Making a bootstrap see the offset charge of a Cooper-pair box with Josephson energy −8 cos φ − 0.5 cos 2φ

An island has H = 4(n − g)² + V in units of e²/2C, with V = −8 cos φ − 0.5 cos 2φ and offset charge g = 0.5. The phase has period 2π, and n = −i d/dφ counts Cooper pairs, with no cut-off. Bound the ground energy E₀.

Bounds, including those on ε and the shift, are rounded outwards (lower ones down, upper ones up). Gaps and percentages come from the printed numbers.

The charging energy is 4n² − 4n + 1. With u = exp(iφ), n − g has the same commutators as n, so squares alone can't prove more than the ground energy at g = 0. But charges are integers, which makes P = n(n − 1) nonnegative.

The bound that ignores the offset is min ε, where ε is the local energy of any exp F at g = 0. Take
  F = 1.18 cos φ − 0.05 cos 2φ
  ∂F = −1.18 sin φ + 0.1 sin 2φ
  ε = −2.8048 − 2.808 cos φ + 1.4848 cos 2φ − 0.472 cos 3φ + 0.02 cos 4φ
A sum of squares proves ε ≥ −4.59, so E₀ ≥ −4.59. On the charge states −1, 0, 1, 2,
  H = [9, −4, −0.25, 0; −4, 1, −4, −0.25; −0.25, −4, 1, −4; 0, −0.25, −4, 9],
and the vector (0.32, 1, 1, 0.32) gives E₀ ≤ −4.352.

Level L imposes ⟨O†O⟩ ≥ 0 on products of up to L of V's exponentials, or up to L − 1 and one charge, and ⟨O†PO⟩ ≥ 0 on products of up to L − 1. The duals are checked exactly. The gap is the distance to the best upper bound, relative to the shift E₀(g) − E₀(0) ≈ 0.0191.

L | free moments | lower bound without P | with P | gap | seconds
1 | 8 | −4.545 | −4.545 | 6.1 | 0.02
2 | 20 | −4.4515 | −4.4300 | 0.094 | 0.03
3 | 32 | −4.44753 | −4.4282095 | 3.3×10⁻⁴ | 0.07
4 | 44 | −4.447272 | −4.428203247 | 8.9×10⁻⁷ | 0.2

A trial state with |n| ≤ 30 gives E₀ ≤ −4.428203230. At g = 0, the last bound without P and a similar trial state put E₀(0) in [−4.447272, −4.447260331], so the shift lies in [0.0190570, 0.0190688]. At level 2 the heaviest term with P is about 1.1 O†PO, with O ≈ 1 − 0.4u − 0.4u⁻¹ + 0.1u² + 0.1u⁻², rounded to tenths and without any smaller terms.

kept at level 3 (selected cases) | lower bound | part of the full gain
no P | −4.44753 | 0%
only ⟨P⟩ ≥ 0 | −4.44753 | 0%
⟨O†PO⟩ with up to one exponential | −4.42991 | 91.2%
everything | −4.42821 | 100%

The last optimum without P has ⟨n⟩ = g and ⟨n(n − 1)⟩ = 0.19, so ⟨P⟩ ≥ 0 by itself doesn't exclude it.

As the offset varies:

g | E₀, from level 3 and a trial state
0.1 | [−4.44590, −4.44545]
0.2 | [−4.44100, −4.44071]
0.3 | [−4.434895, −4.434829]
0.4 | [−4.430055, −4.430039]